Orientation of ⁷⁴Ge⁸⁰Se in 50 kV/cm and 60 GW/cm²

Treat ⁷⁴Ge⁸⁰Se as a rigid linear rotor with B = 2.823 GHz. A static field of 50 kV/cm acts on its dipole of 1.95 D, and a nonresonant laser of 60 GW/cm², polarized along that field, acts on its polarizability anisotropy of 5.8 Å³ (B3LYP/def2-TZVPPD). The coupling is 0.5034 GHz per D·kV/cm and 0.3163 GHz per Å³·GW/cm². In units of B, rounded, with constants dropped and nuclear spin ignored,

H = J² − 17.4 cos θ − 39 cos²θ,

where θ is the angle between axis and field. The angular momentum J has projection M = 0 on the field. Bound the lowest energy E in this sector, and its ⟨cos θ⟩. All claims are about this model, not about experiment.

Bounds, including derived ones and the tabulated min U and max U, are rounded outwards (lower ones down, upper ones up). Slacks come from the printed numbers.

Put c = cos θ and write the state's θ dependence as f(c). Then H takes f to −(1 − c²)f″ + 2cf′ + (−17.4c − 39c²)f. Dropping the derivatives gives E ≥ −56.40, from c = 1. The field-free state f = 1 has ⟨c⟩ = 0 and ⟨c²⟩ = 1/3, so E ≤ −13.00.

For f = exp(∫W dc) the local energy is

U = −17.4c − 39c² + 2cW − (1 − c²)(W′ + W²),

and Barta's inequalities put E between its least and greatest values on [−1, 1]. The least is concave in W, so finding a good polynomial W is a convex problem.

W = 6.44 gives U = −41.4736 − 4.52c + 2.4736c², with minimum −43.5384 at c = 0.91.

W = 6.53564 − 0.09792c gives U ≈ −42.61667 − 3.04878c + 3.411242c² − 1.27994c³ + 0.009588c⁴, with minima −43.52455 at c = 0.85 and −43.52456 at c = 1.

W = 6.585742 − 0.20106c + 0.05361c² gives U ≈ −43.17093769 − 1.68747743c + 3.02226931c² − 2.41226092c³ + 0.74367435c⁴ − 0.02155765c⁵ + 0.00287403c⁶, with minima −43.5234931 at c = 0.75 and −43.5234976 at c = 0.96.

In the table, Ritz's upper bound uses a polynomial f of one degree more than W. Degree 25 gives E ≤ −43.52339911, which is 30.5 below the field-free state's energy. Slack is the distance from min U up to that bound, relative to 30.5. The moments are those of the dual optimum, an uncertified distribution on the lowest points of U.

degree of W | min U | slack | max U | Ritz | ⟨c⟩ | ⟨c²⟩ | time
0 | −43.539 | 0.051% | −34.4 | −28 | 0.925 | 0.856 | 40 ms
1 | −43.5246 | 0.0039% | −34.8 | −36.9 | 0.923 | 0.857 | 60 ms
2 | −43.523498 | 0.00032% | −35.2 | −41.0 | 0.923 | 0.857 | 90 ms
3 | −43.523412 | 4.2×10⁻⁵% | −35.6 | −42.74 | 0.923 | 0.857 | 100 ms
5 | −43.52339943 | 1.0×10⁻⁶% | −36.5 | −43.483 | 0.923 | 0.857 | 300 ms

The state of degree 25 has ⟨c⟩ = 0.923 and ⟨c²⟩ = 0.857. Altogether −43.52339943 ≤ E ≤ −43.52339911, or about −122.9 GHz for ⁷⁴Ge⁸⁰Se. Barta's lower bound is closer than Ritz's upper one in every row. The constant W = 17.4/2 would make U flat, and the bound exact, if the cos²θ coupling were W² ≈ 75.7 in place of 39.

E is concave in the coupling x = 17.4 of cos θ, with slope −⟨cos θ⟩. Lower bounds on either side (each from its own W), with the Ritz bound at x (rounded up), therefore enclose the slope. W of degree 0 gives E ≥ −40.765 at x = 14.4 and E ≥ −46.317 at 20.4, so (−40.765 + 43.523)/3 ≤ ⟨cos θ⟩ ≤ (−43.523 + 46.317)/3, or 0.919 ≤ ⟨cos θ⟩ ≤ 0.932. W of degree 1 gives E ≥ −42.6021 at x = 16.4 and E ≥ −44.4476 at 18.4, so (−42.6021 + 43.5233)/1 ≤ ⟨cos θ⟩ ≤ (−43.5233 + 44.4476)/1, or 0.9212 ≤ ⟨cos θ⟩ ≤ 0.9243. W of degree 5 gives E ≥ −43.4957235 at x = 17.37 and E ≥ −43.5510759 at 17.43, so (−43.4957235 + 43.5233991)/0.03 ≤ ⟨cos θ⟩ ≤ (−43.5233991 + 43.5510759)/0.03, or 0.922520 ≤ ⟨cos θ⟩ ≤ 0.922560. The mean dipole of ⁷⁴Ge⁸⁰Se along the field is between 1.798914 and 1.798992 D.

Gaps and ratios use the printed bounds unless stated. Intermediate decimals and uncertified values are each rounded from full precision. The final lower bound is the table's at degree 5.